A rational local energy for a quadratic-plus-quartic potential on the half-line

(a) A particle on the half-line x > 0, with ψ(0) = 0, has H = −d²/dx² + V with V = x⁴/4 − x²/2 (ħ²/2m = 1). E₀ is its lowest energy. Bound E₀ by Barta's inequality, with a polynomial factor in the positive function, and by a trial state.
(b) As in (a), with V = 2x⁴ − x²/2.

Bounds are rounded outwards (lower ones down, upper ones up). Gaps and percentages come from the rounded numbers as printed.

(a) Writing ψ = xf(x) makes f a radial function in 3 dimensions, with ∇²f = f″ + 2f′/x and weight x².

If f > 0 and U = Hf/f, the energy of any gf is ∫f²(g′² + Ug²) with the same weight, so E₀ ≥ inf U.

Take f = φ = e^(−x²/3). Then
  f′/φ = −2x/3
  ∇²f/φ = 4x²/9 − 2
  U = x⁴/4 − 17x²/18 + 2
  U − 13/12 = x⁴/4 − 17x²/18 + 11/12 = (1/4)(x² − 17/9)² + 2/81 ≥ 0
so E₀ ≥ 13/12 > 1.083.

Take f = (1 + x²/3)φ with φ = e^(−7x²/12). Then
  f′/φ = −7x³/18 − x/2
  ∇²f/φ = 49x⁴/108 − 49x²/36 − 3/2
  U = (x⁶/12 − 10x⁴/27 + 31x²/36 + 3/2)/(1 + x²/3)
  (x² + 3)(U − 64/45) = x⁶/4 − 10x⁴/9 + 209x²/180 + 7/30 = (x² − 7/3)²(x²/4 + 3/70) + 4x⁴/315 ≥ 0
so E₀ ≥ 64/45 > 1.422.

Take f = (1 + 13x²/25 + 3x⁴/25)φ with φ = e^(−4x²/5). Then
  f′/φ = −24x⁵/125 − 44x³/125 − 14x/25
  ∇²f/φ = 192x⁶/625 − 488x⁴/625 − 108x²/125 − 42/25
  U = (3x⁸/100 − 593x⁶/2500 + 1927x⁴/2500 + 91x²/250 + 42/25)/(1 + 13x²/25 + 3x⁴/25)
  (3x⁴ + 13x² + 25)(U − 783/500) = 3x⁸/4 − 593x⁶/100 + 3643x⁴/250 − 5629x²/500 + 57/20 = (3/4)(x⁴ − 593x²/150 + 19/10)² + 11x⁴/30000 + 9x²/1000 + 57/400 ≥ 0
so E₀ ≥ 783/500 = 1.566.

Upper bound. The mean energy of any trial state is at least E₀. The state f = e^(−ax²/2) has ⟨xⁿ⁺²⟩/⟨xⁿ⟩ = (n + 3)/(2a), and kinetic energy 3a/2. So ⟨H⟩ = 3a/2 + 15/(16a²) − 3/(4a), which has a minimum near a = 0.924, and a = 1 gives E₀ ≤ 3/2 + 15/16 − 3/4 = 27/16 < 1.688.

A more flexible state does better. Take f = (1 + 7x²/16)φ with φ = e^(−21x²/32), so that f′/φ = −147x³/256 − 7x/16. Averaging over the normalized φ², ⟨xⁿ⁺²⟩/⟨xⁿ⟩ = 8(n + 3)/21, so ⟨x²⟩ = 8/7, ⟨x⁴⟩ = 320/147, ⟨x⁶⟩ = 2560/441 and ⟨x⁸⟩ = 20480/1029. Then
  norm = ⟨49x⁴/256 + 7x²/8 + 1⟩ = 5/12 + 1 + 1 = 29/12
  kinetic = ⟨21609x⁶/65536 + 1029x⁴/2048 + 49x²/256⟩ = 245/128 + 35/32 + 7/32 = 413/128
  potential = ⟨49x⁸/1024 + 63x⁶/512 − 3x⁴/16 − x²/2⟩ = 20/21 + 5/7 − 20/49 − 4/7 = 101/147
and E₀ ≤ (413/128 + 101/147)/(29/12) = 73639/45472 < 1.620.

So 1.566 ≤ E₀ ≤ 1.620, a gap of 2.9% of the zero-point energy (1.86). Numerically (uncertified) E₀ ≈ 1.6127. On the same scale the lower bounds 1.083, 1.422 and 1.566 miss it by 28%, 10% and 2.5%, and the upper bounds 1.688 and 1.620 by 4.0% and 0.39%.

(b) Take f = φ = e^(−3x²/4). Then
  f′/φ = −3x/2
  ∇²f/φ = 9x²/4 − 9/2
  U = 2x⁴ − 11x²/4 + 9/2
  U − 7/2 = 2x⁴ − 11x²/4 + 1 = 2(x² − 11/16)² + 7/128 ≥ 0
so E₀ ≥ 7/2 = 3.5.

Take f = (1 + 3x²/5)φ with φ = e^(−13x²/10). Then
  f′/φ = −39x³/25 − 7x/5
  ∇²f/φ = 507x⁴/125 − 104x²/25 − 21/5
  U = (6x⁶/5 − 589x⁴/250 + 183x²/50 + 21/5)/(1 + 3x²/5)
  (3x² + 5)(U − 25/6) = 6x⁶ − 589x⁴/50 + 29x²/5 + 1/6 = (x² − 1)²(6x² + 1/6) + 4x⁴/75 + 2x²/15 ≥ 0
so E₀ ≥ 25/6 > 4.1666.

Take f = (1 + 19x²/20 + 3x⁴/8)φ with φ = e^(−17x²/10). Then
  f′/φ = −51x⁵/40 − 173x³/100 − 3x/2
  ∇²f/φ = 867x⁶/200 − 3043x⁴/1000 − 71x²/20 − 9/2
  U = (3x⁸/4 − 1049x⁶/400 + 571x⁴/125 + 61x²/20 + 9/2)/(1 + 19x²/20 + 3x⁴/8)
  (15x⁴ + 38x² + 40)(U − 131/30) = 30x⁸ − 1049x⁶/10 + 5861x⁴/50 − 659x²/15 + 16/3 = 30(x⁴ − 1049x²/600 + 5/12)² + (81/800)(x² − 10/9)² + 157x⁴/375 ≥ 0
so E₀ ≥ 131/30 > 4.3666.

Upper bound. The state f = e^(−ax²/2) has ⟨xⁿ⁺²⟩/⟨xⁿ⟩ = (n + 3)/(2a), and kinetic energy 3a/2. So ⟨H⟩ = 3a/2 + 15/(2a²) − 3/(4a), which has a minimum near a = 2.08, and a = 2 gives E₀ ≤ 3 + 15/8 − 3/8 = 9/2 = 4.5.

A more flexible state does better. Take f = (1 + x²)φ with φ = e^(−3x²/2), so that f′/φ = −3x³ − x. Averaging over the normalized φ², ⟨xⁿ⁺²⟩/⟨xⁿ⟩ = (n + 3)/6, so ⟨x²⟩ = 1/2, ⟨x⁴⟩ = 5/12, ⟨x⁶⟩ = 35/72 and ⟨x⁸⟩ = 35/48. Then
  norm = ⟨x⁴ + 2x² + 1⟩ = 5/12 + 1 + 1 = 29/12
  kinetic = ⟨9x⁶ + 6x⁴ + x²⟩ = 35/8 + 5/2 + 1/2 = 59/8
  potential = ⟨2x⁸ + 7x⁶/2 + x⁴ − x²/2⟩ = 35/24 + 245/144 + 5/12 − 1/4 = 479/144
and E₀ ≤ (59/8 + 479/144)/(29/12) = 1541/348 < 4.4282.

So 4.3666 ≤ E₀ ≤ 4.4282, a gap of 1.4% of the zero-point energy (4.45). Numerically (uncertified) E₀ ≈ 4.42208. On the same scale the lower bounds 3.5000, 4.1666 and 4.3666 miss it by 21%, 5.7% and 1.2%, and the upper bounds 4.5000 and 4.4282 by 1.8% and 0.14%.